Raising a lower bound with dressed operators: one C–N π bond and two unpaired electrons of triplet cyanocarbene with its C2–C3 bond stretched to 2.15 Å

Triplet cyanocarbene (C₂HN, SMILES N#C[CH], with its heavy atoms numbered from the left), with its C2–C3 bond stretched from 1.27 to 2.15 Å. It lies along z. Bond lengths in Å: N–C2 1.20. We keep 4 electrons in 4 atom-centred combinations of ROHF/cc-pVDZ orbitals of the triplet, and freeze the other 16. They are 1 = py(N), 2 = py(C2), 3 = px(C3), 4 = py(C3).

Let a_p and b_p remove an up and a down electron from orbital p, and E_pq = a_p†a_q + b_p†b_q. Then H = Σ h_pq E_pq + ½ Σ (pq|rs) (E_pq E_rs − δ_qr E_ps) is defined by these rounded integrals, with h_pq = h_qp and (pq|rs) = (qp|rs) = (rs|pq). Any others are set to zero. That can drop small repulsion integrals, apart from their mean field, which we add to h. With that and the rounding, this H is only a model of the active space. Energies are in millihartree.
h11 = −1189, h22 = −1224, h33 = −1315, h44 = −1314, h12 = −174, h14 = 8, h24 = −29
(11|11) = 743, (11|22) = 375, (11|33) = 157, (11|44) = 154, (22|22) = 628, (22|33) = 226, (22|44) = 227, (33|33) = 569, (33|44) = 515, (44|44) = 576
(12|12) = 7, (34|34) = 29
(11|12) = −11, (11|14) = 3, (11|24) = −6, (22|12) = −6, (22|24) = −7, (33|12) = −4, (33|14) = 2, (33|24) = −3, (44|12) = −4, (44|14) = 3, (44|24) = −4

E₀ is the lowest energy of this finite-basis H for 4 electrons with total spin 1. ⟨H⟩ is linear in the moments γ_pq = ⟨E_pq⟩ and Γ(pq|rs) = ⟨E_pq E_rs⟩ − δ_qr γ_ps, the spin-free one- and two-electron reduced density matrices (RDMs). As H is real, we can take the state to be real, with γ_pq = γ_qp and Γ(pq|rs) = Γ(rs|pq) = Γ(qp|sr). Minimizing ⟨H⟩ over all values of the moments that meet a chosen set of necessary conditions is a semidefinite program, and gives a lower bound (the variational 2-RDM method, or bootstrap).

Our operators are the excitations E_pq, the triplet excitations M_pq = √6 b_p†a_q, the singlet pairs S_pq = b_q a_p + b_p a_q, the triplet pairs T_pq = √6 a_q a_p, the hole pairs S† and T†, and c_p = √2 a_p and c†. The square roots only clear fractions. Averaging a state over all directions of its spin leaves γ and Γ unchanged, so we always do so, for trial states too. Then γ and Γ determine the averages of our operators' products. Normal ordering gives
⟨E_pq†E_rs⟩ = δ_pr γ_qs + Γ(qp|rs)
⟨S_pq†S_rs⟩ = Γ(pr|qs) + Γ(ps|qr)
⟨T_pq†T_rs⟩ = Γ(pr|qs) − Γ(ps|qr)
For holes, add 2δ_pq w_rs + 2δ_rs w_pq − δ_ps w_rq − δ_rq w_ps to each Γ(pq|rs), where w = δ − γ.

The N-representability conditions that we impose are:
- Sum rules, two for the number of electrons and one for the total spin: Σ γ_pp = 4, Σ_r Γ(pq|rr) = 3γ_pq and Σ Γ(pq|qp) = −4.
- Box bounds: 0 ≤ γ_pp ≤ 2, 0 ≤ Γ(pp|qq) ≤ 4, and any other γ is within ±1 and Γ within ±2.
- ⟨A†A⟩ ≥ 0 for each single operator A above.
- The square O†O has ⟨O†O⟩ ≥ 0 for every real combination O of the operators in a chosen basis, so that their moment matrix ⟨A†B⟩ is positive semidefinite. It has a block for each type of operator, and the constant 1 counts as type E. Complete blocks give the P (S, T), Q (S†, T†) and G (E, M) conditions.

This H is small enough to diagonalize, so we do that first. To make a trial state, we take the main kets of the exact lowest state, and optimize and round their amplitudes. This trial state, which we don't normalize, gives an upper bound. In its kets, pq creates the singlet pair a_p†b_q† + a_q†b_p†, pp creates a_p†b_p†, and a lone p creates a_p†.
ψ = 100|12 3 4⟩ + 75|11 3 4⟩ + 61|22 3 4⟩ + 10|22 1 3⟩ − 8|11 2 3⟩ + 6|44 1 3⟩ + 3|44 2 3⟩
Its energy is U ≈ −3671.732, and its correlation energy, counted from the determinant of its most occupied natural orbitals, is 30. The orbitals hold 1.07, 0.94, 1.00 and 1.00 electrons, each rounded separately. By the gap we mean U minus the lower bound, and by a gain or loss a rise or fall of the lower bound. We also solve with complete blocks beforehand, and use that bound and E₀ to judge our progress and decide when to stop.

We start with the operators that act only within orbitals {1, 2} or {3, 4}:
Complete blocks: c, c†
Block E: 1, E11, E12, E21, E22, E33, E34, E43, E44
Block M: M11, M12, M21, M22, M33, M34, M43, M44
Block S: all but S13, S14, S23 and S24
Block S†: all but S13†, S14†, S23† and S24†
Block T: T12, T34
Block T†: T12†, T34†
The bound is then −3744.6.

The solver's cost grows with the size of the moment matrix, so here we add dressed operators: fixed combinations of up to 6 terms, each of which takes only one row. To find candidates, we take the matrix that each block would have if it were complete, as 1 − θ times its value at the minimizer plus θ times its value in ψ. We search it for small submatrices with a negative eigenvalue, and round the lowest eigenvectors of the most promising. There are three ways to use each: imposing only its own square, adding it to the basis as one operator, so that it can mix with the others in its block, and adding each of its terms separately. Each way includes the one before. At each step we try each candidate as one operator, and keep the one that gains most. Afterwards we compare the three ways for the winner and a random sample of the others. Choices are made before rounding, and ties or very near ties are broken arbitrarily. Gains, losses and computed bounds follow from the rounded gaps, so a very small gain or loss shows as zero. Moments, matrix entries, weights and other diagnostics are each rounded from unrounded values, so they can disagree in the last digits, or show as zero when small. Numbers are computed in floating point unless they are called proved. Proved bounds are rounded outwards, and the windows between them come from the printed numbers, as do percentages. By the minimizer we mean the optimal moments, taken near their analytic centre if they aren't unique.

The dual solution is a certificate: it writes ⟨H⟩ as the bound plus nonnegative terms, such as weighted squares. A term's slack is its value in ψ, so the slacks add up to the gap and show where the bound, or ψ, falls short. In a tight certificate, an operator's square can therefore have a large weight only if the operator nearly annihilates ψ. A certificate's split into squares isn't unique, so squares that we quote in different places can come from different splits.

Step 1. The gap is 72.9. We try 25 candidates, and show 6.
The off-diagonal moments that lower the minimizer's energy most, relative to ψ, are Γ(22|24) = 2 (0.04 in ψ; coefficient −14 in ⟨H⟩, counting every term with this moment), γ24 = 0.52 (0.08 in ψ; coefficient −58 in ⟨H⟩), Γ(11|24) = 2 (0.09 in ψ; coefficient −12 in ⟨H⟩) and Γ(14|44) = −1.98 (0.03 in ψ; coefficient 6 in ⟨H⟩).
The minimizer has Γ(22|24) = 2 (0.04 in ψ; coefficient −14 in ⟨H⟩) and Γ(24|33) = −2 (0.08 in ψ; coefficient −6 in ⟨H⟩). For A = E24, B = E22 and C = E33,
⟨A†A⟩ = γ44 + Γ(24|42) = 0.52
⟨A†B⟩ = γ24 + Γ(22|24) = 2.52, ⟨B†B⟩ = γ22 + Γ(22|22) = 1.15
⟨A†C⟩ = Γ(24|33) = −2, ⟨B†C⟩ = Γ(22|33) = 0.96, ⟨C†C⟩ = γ33 + Γ(33|33) = 1
So O = A − 0.8B + 0.7C has ⟨O†O⟩ = −6.2, against 0.66 in ψ.
θ | O | ⟨O†O⟩ | in ψ | gain from its square | as one operator | as separate terms
0 | E24 − 0.8 E22 + 0.7 E33 | −6.2 | 0.66 | 13.6 | 22.5 | 22.5
0 | M11 − M14 − M41 + 0.9 M44 | −38 | 7.9 | 6.2 | 6.6 | 29.4
0 | M42 + 0.9 M22 | −7.5 | 2.9 | 8.3 | 17.5 | 17.5
0 | S44 + 0.9 S14 | −6.7 | 0.53 | 3.7 | 7.9 | 7.9
0.7 | S44 + 0.8 S14 | −6.0 | 0.43 | 3.7 | 7.9 | 7.9
0.7 | S14† + 0.9 S44† + 0.7 S11† + 0.6 S24† − 0.4 S22† | −16 | 0.2 | 5.3 | 6.5 | 17.5
We keep E24 − 0.8 E22 + 0.7 E33. To see why E33 and E22 go together, note that E33|12 3 4⟩ = E22|12 3 4⟩. So this ket of ψ is annihilated by E33 − E22. Its square averages to 0.32 in ψ, against 1.0 for E33 alone.

Step 2. The gap is 50.4. We try 23 candidates, and show 5.
Slack in each block or other part of the certificate, leaving out any that rounds to zero: box bounds 16, E 3, M 2, S 2, S† 1, c 19, c† 7.
Terms with most slack, taking at most one from each block: the square of c2 − 0.81 c1 − 0.51 c4 with weight 62 has 19; 6.0(2 − Γ(14|22)) has 12.
Off the diagonal, the energy is lowered most by γ24 = 0.53 (0.08 in ψ; coefficient −58 in ⟨H⟩), Γ(14|44) = −1.98 (0.03 in ψ; coefficient 6 in ⟨H⟩) and Γ(11|14) = −1.98 (−0.01 in ψ; coefficient 6 in ⟨H⟩).
The minimizer has Γ(14|44) = −1.98 (0.03 in ψ; coefficient 6 in ⟨H⟩), Γ(11|14) = −1.98 (−0.01 in ψ; coefficient 6 in ⟨H⟩), Γ(11|11) = 0.28, Γ(11|44) = 1.04, Γ(14|14) = 0, Γ(14|41) = −0.53 and Γ(44|44) = 0. For O = S14 + 0.8 S44 + 0.7 S11,
⟨O†O⟩ = [Γ(11|44) + Γ(14|41)] + 1.28Γ(44|44) + 0.98Γ(11|11) + 3.2Γ(14|44) + 2.8Γ(11|14) + 2.24Γ(14|14) = 0.51 + 0.00 + 0.27 − 6.34 − 5.54 + 0.00 = −11.10, against 1.0 in ψ.
θ | O | ⟨O†O⟩ | in ψ | gain from its square | as one operator | as separate terms
0 | E14 + E41 − 0.8 E33 + 0.7 E11 − 0.7 E22 + 0.7 E44 | −22 | 1.8 | 7.2 | 16.4 | 17.1
0.7 | E14 + E41 − 0.9 E33 + 0.9 E44 + 0.6 E11 − 0.6 E22 | −23 | 1.7 | 6.2 | 16.4 | 17.1
0.7 | S44 + 0.8 S14 | −6.0 | 0.43 | 3.7 | 7.7 | 7.7
0 | S14 + 0.8 S44 + 0.7 S11 | −11 | 1.0 | 6.9 | 7.7 | 7.7
0 | S44† + 0.9 S14† | −6.8 | 0.57 | 3.7 | 7.9 | 7.9
We keep E14 + E41 − 0.8 E33 + 0.7 E11 − 0.7 E22 + 0.7 E44. Note that E44|12 3 4⟩ = E33|12 3 4⟩. So this ket of ψ is annihilated by E44 − E33. Its square averages to 0.007 in ψ, against 1.0 for E44 alone.

Step 3. The gap is 34.0. We try 21 candidates, and show 5.
Terms with most slack: the square of c2 − 0.8 c1 − 0.51 c4 with weight 58 has 17; the square of c2† + 0.9 c1† + 0.54 c4† with weight 21 has 8.
Off the diagonal, the energy is lowered most by γ24 = 0.53 (0.08 in ψ; coefficient −58 in ⟨H⟩), Γ(24|44) = 0.53 (0.03 in ψ; coefficient −8 in ⟨H⟩), Γ(11|24) = 0.36 (0.09 in ψ; coefficient −12 in ⟨H⟩) and Γ(24|33) = 0.52 (0.08 in ψ; coefficient −6 in ⟨H⟩).
The minimizer has Γ(24|44) = 0.53 (0.03 in ψ; coefficient −8 in ⟨H⟩), Γ(22|44) = 0.95, Γ(24|42) = −0.45 and Γ(44|44) = 0.00. For O = S44 − 0.8 S24,
⟨O†O⟩ = 2Γ(44|44) + 0.64[Γ(22|44) + Γ(24|42)] − 3.2Γ(24|44) = 0.00 + 0.32 − 1.70 = −1.38, against 0.22 in ψ.
θ | O | ⟨O†O⟩ | in ψ | gain from its square | as one operator | as separate terms
0 | E42 − 0.7 E44 + 0.5 E11 − 0.5 E12 − 0.5 E41 | −1.6 | 0.45 | 0.1 | 31.3 | 32.5
0.7 | M21 − 0.8 M22 − 0.5 M14 | −2.2 | 0.25 | 0.0 | 1.0 | 1.0
0 | S44 − 0.8 S24 | −1.4 | 0.22 | 11.0 | 11.3 | 11.3
0.7 | S24 − 0.9 S44 + 0.7 S11 − 0.6 S12 − 0.5 S14 | −3.9 | 0.08 | 0.0 | 12.2 | 12.3
0 | T12† − 0.5 T24† | −0.67 | 0.33 | 0.3 | 0.9 | 0.9
We keep E42 − 0.7 E44 + 0.5 E11 − 0.5 E12 − 0.5 E41. The operator E41 − 1.1 E42 takes an electron from the antibonding combination of py(N) and py(C2), φ1 − 1.1φ2 (where φ_p is orbital p), which holds only 0.08 electrons. So its square averages to only 0.091 in ψ, against 0.54 for E41 alone.

Step 4. The gap is 2.699. We try 20 candidates, and show 6.
The minimizer has Γ(12|41) = −1.66 (−0.07 in ψ; coefficient 0 in ⟨H⟩) and Γ(12|14) = 1.30 (−0.01 in ψ; coefficient 0 in ⟨H⟩). For A = E14, B = E41, C = E12 and D = E21,
⟨A†A⟩ = γ44 + Γ(14|41) = 0.46
⟨A†B⟩ = Γ(14|14) = 0.00, ⟨B†B⟩ = γ11 + Γ(14|41) = 0.53
⟨A†C⟩ = γ24 + Γ(12|41) = −1.61, ⟨B†C⟩ = Γ(12|14) = 1.30, ⟨C†C⟩ = γ22 + Γ(12|21) = 1.61
⟨A†D⟩ = Γ(12|14) = 1.30, ⟨B†D⟩ = Γ(12|41) = −1.66, ⟨C†D⟩ = Γ(12|12) = 0.30, ⟨D†D⟩ = γ11 + Γ(12|21) = 1.74
So O = A − B + 0.9C − 0.8D has ⟨O†O⟩ = −7.0, against 2.9 in ψ.
θ | O | ⟨O†O⟩ | in ψ | gain from its square | as one operator | as separate terms
0 | E14 − E41 + 0.9 E12 − 0.8 E21 | −7.0 | 2.9 | 0.256 | 1.185 | 1.185
0.7 | E14 − E21 + 0.9 E12 + 0.9 E22 − 0.9 E41 − 0.8 E11 | −8.9 | 1.3 | 0.319 | 1.185 | 1.185
0 | M12 − M14 − 0.9 M21 + 0.9 M41 − 0.5 M11 | −18 | 3.9 | 0.287 | 1.588 | 1.668
0.7 | S11† − 0.8 S24† + 0.5 S12† | −4.2 | 0.35 | 0.321 | 0.402 | 0.402
0 | S44† − 0.6 S14† | −0.25 | 0.076 | 0.578 | 1.243 | 1.243
0.7 | T12† − 0.6 T14† − 0.5 T24† | −1.7 | 0.09 | 0.377 | 0.389 | 0.531
We keep M12 − M14 − 0.9 M21 + 0.9 M41 − 0.5 M11. The operator M11 + 0.9 M21 puts an electron into the bonding combination of py(N) and py(C2), φ1 + 0.9φ2, which already holds 1.93 electrons. So its square averages to only 0.22 in ψ, against 2.0 for M11 alone.

Step 5. The gap is 1.111. We try 18 candidates, and show 4.
Slack by part: E 0.30, M 0.73, S 0.05, S† 0.03.
Terms with most slack: the square of M21 − 0.97 M22 − 0.21 M11 − 0.08 M14 + … with weight 25 has 0.54; the square of E11 + 0.81 E22 − 0.1 E12 − 1.64 + … with weight 280 has 0.17.
The minimizer has Γ(13|34) = 2 (0.05 in ψ; coefficient 0 in ⟨H⟩), Γ(11|33) = 1.07, Γ(13|31) = −0.59, Γ(14|33) = −0.11, Γ(33|44) = 1.00 and Γ(34|43) = −1.00. For O = S34 − 0.9 S13,
⟨O†O⟩ = [Γ(33|44) + Γ(34|43)] + 0.81[Γ(11|33) + Γ(13|31)] − 1.8[Γ(13|34) + Γ(14|33)] = 0.00 + 0.39 − 3.40 = −3.01, against 0.39 in ψ.
θ | O | ⟨O†O⟩ | in ψ | gain from its square | as one operator | as separate terms
0.7 | E43 − 0.7 E13 | −2.6 | 0.17 | 0.004 | 0.004 | 0.004
0 | S34 − 0.9 S13 | −3.0 | 0.39 | 0.004 | 0.004 | 0.004
0.7 | S34† − 0.7 S13† | −2.6 | 0.17 | 0.004 | 0.004 | 0.004
0 | S44† − 0.4 S14† | −0.053 | 0.021 | 0.094 | 0.157 | 0.157
We keep S44† − 0.4 S14†. Note that S44†|11 2 3⟩ = −2 S14†|12 3 4⟩. These kets have amplitudes −8 and 100 in ψ, so they cancel in S44† − 0.16 S14†. Its square averages to 0.0036 in ψ, against 0.022 for S44† alone.

Step 6. The gap is 0.954. We try 19 candidates, and show 5.
The minimizer has Γ(13|34) = 2 (0.05 in ψ; coefficient 0 in ⟨H⟩). For A = T13†, B = T34† and C = T23†,
⟨A†A⟩ = 6 − 3γ11 − 3γ33 + Γ(11|33) − Γ(13|31) = 1.50
⟨A†B⟩ = 3γ14 + Γ(13|34) − Γ(14|33) = 1.89, ⟨B†B⟩ = 6 − 3γ33 − 3γ44 + Γ(33|44) − Γ(34|43) = 2.00
⟨A†C⟩ = −3γ12 + Γ(12|33) − Γ(13|32) = −1.37, ⟨B†C⟩ = 3γ24 + Γ(23|34) − Γ(24|33) = 0.20, ⟨C†C⟩ = 6 − 3γ22 − 3γ33 + Γ(22|33) − Γ(23|32) = 1.59
So O = A − 0.7B + 0.6C has ⟨O†O⟩ = −1.4, against 1.2 in ψ.
θ | O | ⟨O†O⟩ | in ψ | gain from its square | as one operator | as separate terms
0.7 | M14 + 0.8 M24 + 0.5 M33 + 0.3 M41 | −4.1 | 1.0 | 0.001 | 0.119 | 0.388
0.7 | S34 − 0.8 S13 + 0.3 S23 | −3.0 | 0.14 | 0.003 | 0.003 | 0.006
0.7 | S34 − 0.7 S13 | −2.5 | 0.23 | 0.005 | 0.006 | 0.006
0 | T13† − 0.7 T34† + 0.6 T23† | −1.4 | 1.2 | 0.000 | 0.000 | 0.000
0.7 | T12† + 0.25 T14† + 0.2 T24† | −0.044 | 0.0078 | 0.040 | 0.041 | 0.042
We keep M14 + 0.8 M24 + 0.5 M33 + 0.3 M41. The operator M24 + 1.1 M14 puts an electron into the bonding combination of py(C2) and py(N), φ2 + 1.1φ1, which already holds 1.93 electrons. So its square averages to only 0.25 in ψ, against 1.6 for M24 alone.

Step 7. The gap is 0.835. We try 16 candidates, and show 5.
The minimizer has Γ(23|34) = −0.97 (−0.05 in ψ; coefficient 0 in ⟨H⟩) and Γ(13|34) = 0.96 (0.05 in ψ; coefficient 0 in ⟨H⟩). For A = S34, B = S13 and C = S23,
⟨A†A⟩ = Γ(33|44) + Γ(34|43) = 0.00
⟨A†B⟩ = Γ(13|34) + Γ(14|33) = 0.90, ⟨B†B⟩ = Γ(11|33) + Γ(13|31) = 0.44
⟨A†C⟩ = Γ(23|34) + Γ(24|33) = −0.87, ⟨B†C⟩ = Γ(12|33) + Γ(13|32) = 0.44, ⟨C†C⟩ = Γ(22|33) + Γ(23|32) = 0.48
So O = A − 0.7B + 0.7C has ⟨O†O⟩ = −2.5, against 0.04 in ψ.
θ | O | ⟨O†O⟩ | in ψ | gain from its square | as one operator | as separate terms
0 | E34 − 0.7 E31 + 0.7 E32 | −2.5 | 0.04 | 0.000 | 0.000 | 0.041
0 | E43 − 0.8 E13 | −1.3 | 0.23 | 0.000 | 0.000 | 0.000
0 | S34 − 0.7 S13 + 0.7 S23 | −2.5 | 0.04 | 0.000 | 0.000 | 0.040
0 | S34 − 0.8 S13 | −1.2 | 0.30 | 0.000 | 0.000 | 0.000
0 | T12 − 0.2 T24 | −0.016 | 0.015 | 0.072 | 0.163 | 0.163
We keep T12 − 0.2 T24. Note that T12|11 2 3⟩ = −T24|12 3 4⟩. These kets have amplitudes −8 and 100 in ψ, so they cancel in T12 − 0.08 T24. Its square averages to 0.0027 in ψ, against 0.017 for T12 alone.

Step 8. The gap is 0.672. We try 16 candidates, and show 6.
Terms with most slack: the square of M21 − 0.9 M22 − 0.28 M12 − 0.08 M14 + … with weight 23 has 0.38.
The minimizer has Γ(13|34) = 0.28 (0.05 in ψ; coefficient 0 in ⟨H⟩). For A = S34†, B = S13† and C = S23†,
⟨A†A⟩ = 2 − γ33 − γ44 + Γ(33|44) + Γ(34|43) = 0.00
⟨A†B⟩ = −γ14 + Γ(13|34) + Γ(14|33) = 0.28, ⟨B†B⟩ = 2 − γ11 − γ33 + Γ(11|33) + Γ(13|31) = 0.36
⟨A†C⟩ = −γ24 + Γ(23|34) + Γ(24|33) = 0.04, ⟨B†C⟩ = −γ12 + Γ(12|33) + Γ(13|32) = −0.46, ⟨C†C⟩ = 2 − γ22 − γ33 + Γ(22|33) + Γ(23|32) = 0.55
So O = A − 0.9B − 0.5C has ⟨O†O⟩ = −0.53, against 0.068 in ψ.
θ | O | ⟨O†O⟩ | in ψ | gain from its square | as one operator | as separate terms
0.7 | M12 − 0.6 M11 − 0.1 M14 + 0.01 M33 − 0.01 M44 | −0.0029 | 0.00053 | 0.000 | 0.106 | 0.106
0 | S34 − 0.5 S13 | −0.15 | 0.11 | 0.000 | 0.000 | 0.000
0.7 | S34 − 0.4 S13 + 0.3 S23 | −0.12 | 0.013 | 0.000 | 0.000 | 0.047
0.7 | S34 − 0.2 S13 | −0.087 | 0.013 | 0.000 | 0.000 | 0.000
0 | S34† − 0.9 S13† − 0.5 S23† | −0.53 | 0.068 | 0.019 | 0.020 | 0.041
0.7 | S34† − 0.7 S13† − 0.5 S23† | −0.44 | 0.030 | 0.007 | 0.007 | 0.041
We keep M12 − 0.6 M11 − 0.1 M14 + 0.01 M33 − 0.01 M44. The operator M11 − 1.1 M12 takes an electron from the antibonding combination of py(N) and py(C2), φ1 − 1.1φ2, which holds only 0.08 electrons. So its square averages to only 0.24 in ψ, against 2.0 for M11 alone.

Step 9. The gap is 0.566. We try 13 candidates, and show 6.
Slack by part: E 0.15, M 0.37, S 0.04, S† 0.01.
The minimizer has Γ(13|34) = 0.44 (0.05 in ψ; coefficient 0 in ⟨H⟩). For A = S34† and B = S13†,
⟨A†A⟩ = 2 − γ33 − γ44 + Γ(33|44) + Γ(34|43) = 0.00
⟨A†B⟩ = −γ14 + Γ(13|34) + Γ(14|33) = 0.44, ⟨B†B⟩ = 2 − γ11 − γ33 + Γ(11|33) + Γ(13|31) = 0.38
So O = A − 0.7B has ⟨O†O⟩ = −0.43, against 0.17 in ψ.
θ | O | ⟨O†O⟩ | in ψ | gain from its square | as one operator | as separate terms
0 | E43 − 0.7 E13 | −0.43 | 0.17 | 0.008 | 0.030 | 0.030
0 | M42 − 0.9 M41 − 0.4 M33 | −0.49 | 0.63 | 0.000 | 0.080 | 0.080
0 | M41 − M42 + 0.5 M33 + 0.3 M14 | −0.68 | 1.0 | 0.000 | 0.080 | 0.080
0.7 | S34 − 0.7 S13 + 0.6 S23 | −0.91 | 0.037 | 0.001 | 0.002 | 0.042
0 | S34† − 0.7 S13† | −0.43 | 0.17 | 0.008 | 0.027 | 0.027
0.7 | S34† − 0.3 S13† | −0.23 | 0.019 | 0.020 | 0.027 | 0.027
We keep M42 − 0.9 M41 − 0.4 M33. The operator M41 − 1.1 M42 takes an electron from the antibonding combination of py(N) and py(C2), φ1 − 1.1φ2, which holds only 0.08 electrons. So its square averages to only 0.27 in ψ, against 1.6 for M41 alone.

With 9 dressed operators, the bound is −3672.218 and the gap is 0.486. We stop here, because the gap meets our target of 0.503. We did try 8 more candidates, which would have gained up to 0.017, but we leave them out. The operators' squares alone would leave a gap of 52.1, and their separate terms (10 new operators) would leave 0.426.
For comparison, a greedy search with up to 9 plain operators picks these, with the gap after each: E24 → 50.4; E42 → 25.87; E41 → 9.40; E14 → 1.514; M24 → 0.953; S24 → 0.463; S24† → 0.405; S14 → 0.382; M14 → 0.371.

Completing every block, which gives all of P, Q and G, would leave a gap of 0.213. Adding the T1 and T2 conditions as well, ⟨O†O + OO†⟩ ≥ 0 for every cubic O, would leave 0.094.

The sum-of-squares certificate for the conditions that we chose, rounded to rational numbers and verified in exact arithmetic, proves E₀ ≥ −3672.219. These are some of its main squares:
weight | operator | slack
372 | E11 + 0.71 E22 − 0.12 E12 − 1.6 + … | 0.012
147 | E22 + 0.35 E12 − 0.3 E21 − 0.96 + … | 0.034
37 | S12 − 0.83 S11 − 0.63 S22 + … | 0.044
32 | M12 + 0.61 M22 − 0.3 M21 − 0.22 M11 + … | 0.162
22 | M21 + 0.79 M12 − 0.62 M22 − 0.35 M11 + … | 0.096
15 | S11† + 0.83 S12† + 0.3 S22† − 0.03 S44† + … | 0.004

With the trial state, we have proved −3672.219 ≤ E₀ ≤ −3671.731, a window of 0.488, or 1.6% of ψ's correlation energy. Our earlier diagonalization gave E₀ ≈ −3671.825, so the lower bound is off by 0.394 and the upper by 0.094.